Barta bounds for the 3dδ level of NeF¹⁸⁺ at R = 0.3

An electron in ℝ³ has H = −½Δ − 10/r_A − 9/r_B in atomic units, with A and B fixed 0.3 apart. With ξ = (r_A+r_B)/0.3 and η = (r_B−r_A)/0.3, 3dδ is ρ²e^(2iφ)f(ξ)g(η), in cylindrical ρ and φ, where f has no node and g has no node. We enclose its energy E without any integral.

Bounds are rounded outwards (lower ones down, upper ones up). Gaps come from the printed bounds.

The atomic ψ = ρ²e^(2iφ)exp(−(10/3)r_A) has Hψ/ψ = −50/9 − 9/r_B, which has no floor. With both cusps, ρ²e^(2iφ)exp(−(10/3)r_A − 3r_B) has Hψ/ψ = −181/18 − 10cos θ, where AB subtends θ at the electron, so −361/18 ≤ E ≤ −1/18.

For E = −(200/9)p², 2r_Ar_B(H−E) acts on fg as the sum of
X = −(ξ²−1)∂² − 6ξ∂ + p²(ξ²−1) − 5.7ξ and Y = −(1−η²)∂² + 6η∂ + p²(1−η²) − 0.3η.
X's lowest eigenvalue α and Y's lowest β grow with p and cancel at 3dδ, so α + β ≥ 0 at some p proves E ≥ −(200/9)p². By Barta's inequality they lie within the ranges of Xf/f and Yg/g for positive trial functions.

From below, take p = 0.915, t = (ξ−1)/(ξ+1) in [0,1), and f = (ξ+1)^(0.12) e^(−0.915ξ)h(t). Then Xf/f has the term (1.83×3.12 − 5.7)ξ ≥ 0.0096, and the rest is −0.5796 − 0.2544t − [t(1−t)²h″ + (3 − 5.42t − 1.24t²)h′]/h. Put h = exp(∫v dt) with v = 0.04. That makes the rest
−0.6996 − 0.0392t + 0.0528t² − 0.0016t³,
whose turning and end values are −0.6996 at t = 0, −0.7070 at 0.38 and −0.6876 at 1. Adding the ξ term's 0.0096, α ≥ −0.698.
Put g = exp(∫v dη) with v = 0.05 + 0.12η. Then Yg/g = 0.8372 − 0.3η − 0.8372η² − (1−η²)(0.1225 + 0.012η + 0.0144η²) + 6η(0.05 + 0.12η)
= 0.7147 − 0.012η − 0.0091η² + 0.012η³ + 0.0144η⁴,
whose turning and end values are 0.7200 at η = −1, 0.7087 at 0.57 and 0.7200 at 1. So β ≥ 0.708, α + β ≥ 0.01, and E ≥ −(200/9)(0.915)² ≥ −18.605. Here and below, coefficients are shown rounded, but each step and value uses the exact ones.

From above, take p = 0.91, and f = (ξ+1)^(0.13) e^(−0.91ξ)h(t). Then Xf/f has the term (1.82×3.13 − 5.7)ξ ≤ −0.0034, and the rest is −0.6266 − 0.2769t − [t(1−t)²h″ + (3 − 5.38t − 1.26t²)h′]/h. Put h = exp(∫v dt) with v = 0.04. That makes the rest
−0.7466 − 0.0633t + 0.0536t² − 0.0016t³,
whose turning and end values are −0.7466 at t = 0, −0.7656 at 0.61 and −0.7579 at 1. Adding the ξ term's −0.0034, α ≤ −0.750.
Put g = exp(∫v dη) with v = 0.05 + 0.12η. Then Yg/g = 0.8281 − 0.3η − 0.8281η² − (1−η²)(0.1225 + 0.012η + 0.0144η²) + 6η(0.05 + 0.12η)
= 0.7056 − 0.012η + 0.012η³ + 0.0144η⁴,
whose turning and end values are 0.7200 at η = −1, 0.7019 at 0.44 and 0.7200 at 1. So β ≤ 0.720, α + β ≤ −0.03, and E ≤ −(200/9)(0.91)² ≤ −18.40.

At p = 0.915, α's floor −0.698 becomes −0.83 without the coefficient 0.04. At p = 0.915, β's floor 0.708 becomes 0.42 without the coefficient 0.05 and 0.00 without the coefficient 0.12. Without (ξ+1)^(0.12), Xf/f would fall like −0.21ξ and give no bound.

Tuning p and the polynomials in the two exponents, of the listed degrees in t and η, gives these bounds on E. It starts from a fit to the finite-difference results below. The slack is how far the floors lie under α and β at the true p.
degrees | lower | upper | gap/(−E) | slack under α, β | time
0, 0 | −20.9 | −17.9 | 16% | 0.1, 1 | 4 ms
0, 1 | −20.1 | −17.9 | 12% | 0.1, 0.7 | 30 ms
1, 2 | −18.534 | −18.503 | 0.17% | 0.0009, 0.0008 | 60 ms
1, 3 | −18.533 | −18.506 | 0.15% | 0.0009, 0.0004 | 70 ms
2, 4 | −18.53050 | −18.53034 | 0.00086% | 3×10⁻⁵, 2×10⁻⁵ | 70 ms
3, 6 | −18.5304154 | −18.5304131 | 1.2×10⁻⁵% | <10⁻⁶, <10⁻⁶ | 0.1 s

Finite differences, uncertified, give E ≈ −18.5304 and α = −β ≈ −0.7111. At degree 2, the best Yg/g touches its floor at −0.66 (weight 0.24) and 0.24 (weight 0.76), the weights being the Lagrange multipliers of the search for the highest floor. As a distribution these have ⟨η⟩ = 0.02 and ⟨η²⟩ = 0.15, against the true 0.02 and 0.15.